An undecomino in the magnetic field B = 2

· · ■ ■
■ ■ ■ ■
■ ■ · ·
■ ■ ■ ·

These unit squares have the origin at the picture's lower left corner. Bound the lowest eigenvalue λ₁ of the continuum (−i∇ − A)², with curl A = B and hard walls.

Bounds, including that on |A|, are rounded outwards (lower ones down, upper ones up). Percentages come from the printed bounds.

The flux is 2×11/2π = 3.50 quanta. Take A = B(0.1x − 0.5y + 0.7, 0.5x − 0.1y − 0.7).

hull corner | A/B | squared
(4, 2) | (0.1, 1.1) | 1.22
(4, 4) | (−0.9, 0.9) | 1.62
(2, 4) | (−1.1, −0.1) | 1.22
(0, 3) | (−0.8, −1) | 1.64
(0, 0) | (0.7, −0.7) | 0.98
(3, 0) | (1, 0.8) | 1.64

So |A| ≤ 1.29B, and by the triangle inequality no √λₙ moves faster than 1.29 per unit of B. If the bound so carried for level n exceeds Ritz value n − 1, Lehmann–Goerisch restores tight lower bounds below n. Each step thus spends at least one level. At B = 0, where Lehmann–Goerisch starts the chain from Liu's bound on a higher level, 3.3975 ≤ λ₁ ≤ 3.3977. Each row carries one bound to the next field, checks it against the Ritz value below it, and encloses λ₁ there.

at the old B | new B | carried bound | Ritz | λ₁
λ₃₄ ≥ 48.78 | 0.02 | (√48.78 − 0.0258)² ≥ 48.42 | λ₃₃ ≤ 47.43 | 3.397 to 3.398
λ₃₂ ≥ 45.84 | 0.04 | (√45.84 − 0.0258)² ≥ 45.49 | λ₃₁ ≤ 44.85 | 3.397 to 3.398
λ₂₇ ≥ 41.38 | 0.06 | (√41.38 − 0.0258)² ≥ 41.04 | λ₂₆ ≤ 40.27 | 3.397 to 3.399
λ₂₆ ≥ 39.77 | 0.08 | (√39.77 − 0.0258)² ≥ 39.44 | λ₂₅ ≤ 38.56 | 3.398 to 3.399
λ₂₅ ≥ 38.14 | 0.12 | (√38.14 − 0.0516)² ≥ 37.50 | λ₂₄ ≤ 36.63 | 3.398 to 3.400
λ₂₃ ≥ 35.63 | 0.16 | (√35.63 − 0.0516)² ≥ 35.01 | λ₂₂ ≤ 34.42 | 3.399 to 3.401
λ₂₂ ≥ 34.20 | 0.3 | (√34.20 − 0.1806)² ≥ 32.12 | λ₂₁ ≤ 31.74 | 3.405 to 3.407
λ₂₀ ≥ 30.85 | 0.34 | (√30.85 − 0.0516)² ≥ 30.27 | λ₁₉ ≤ 29.73 | 3.408 to 3.409
λ₁₉ ≥ 29.46 | 0.42 | (√29.46 − 0.1032)² ≥ 28.35 | λ₁₈ ≤ 28.03 | 3.413 to 3.415
λ₁₈ ≥ 27.90 | 0.5 | (√27.90 − 0.1032)² ≥ 26.82 | λ₁₇ ≤ 26.45 | 3.420 to 3.421
λ₁₇ ≥ 26.29 | 0.58 | (√26.29 − 0.1032)² ≥ 25.24 | λ₁₆ ≤ 24.90 | 3.428 to 3.429
λ₁₅ ≥ 24.51 | 0.68 | (√24.51 − 0.129)² ≥ 23.24 | λ₁₄ ≤ 23.04 | 3.440 to 3.441
λ₁₄ ≥ 22.83 | 0.74 | (√22.83 − 0.0774)² ≥ 22.09 | λ₁₃ ≤ 21.85 | 3.448 to 3.449
λ₁₃ ≥ 21.73 | 0.82 | (√21.73 − 0.1032)² ≥ 20.77 | λ₁₂ ≤ 20.52 | 3.459 to 3.460
λ₁₂ ≥ 20.46 | 0.96 | (√20.46 − 0.1806)² ≥ 18.85 | λ₁₁ ≤ 18.60 | 3.482 to 3.483
λ₁₁ ≥ 18.56 | 1.08 | (√18.56 − 0.1548)² ≥ 17.25 | λ₁₀ ≤ 17.17 | 3.505 to 3.506
λ₁₀ ≥ 17.07 | 1.24 | (√17.07 − 0.2064)² ≥ 15.40 | λ₉ ≤ 15.30 | 3.539 to 3.540
λ₉ ≥ 15.22 | 1.38 | (√15.22 − 0.1806)² ≥ 13.84 | λ₈ ≤ 13.59 | 3.572 to 3.573
λ₈ ≥ 13.56 | 1.46 | (√13.56 − 0.1032)² ≥ 12.81 | λ₇ ≤ 12.76 | 3.593 to 3.594
λ₇ ≥ 12.66 | 1.6 | (√12.66 − 0.1806)² ≥ 11.40 | λ₆ ≤ 11.33 | 3.632 to 3.633
λ₆ ≥ 11.25 | 1.68 | (√11.25 − 0.1032)² ≥ 10.56 | λ₅ ≤ 10.43 | 3.655 to 3.657
λ₅ ≥ 10.36 | 1.78 | (√10.36 − 0.129)² ≥ 9.546 | λ₄ ≤ 9.303 | 3.687 to 3.688
λ₄ ≥ 9.259 | 2 | (√9.259 − 0.2838)² ≥ 7.612 | λ₃ ≤ 6.236 | 3.76200 to 3.76237

After 23 steps with 1376 quintic functions (13 s), 3.76200 ≤ λ₁ ≤ 3.76237, a width of 0.10% of the magnetic shift, which is about 3.76237 − 3.3975 = 0.36487. Also 4.943 ≤ λ₂ ≤ 4.945 and 6.233 ≤ λ₃ ≤ 6.236. The Landau bound λ₁ ≥ B reaches 53% of λ₁, and the diamagnetic bound, which is the field-free 3.3975, reaches 90%. Uncertified, the field-free state has the position covariance C ≈ [0.170, 0.020; 0.020, 0.332], so its shift B² det C/tr C ≈ 0.447 in the best linear gauge is 1.23 times the true one.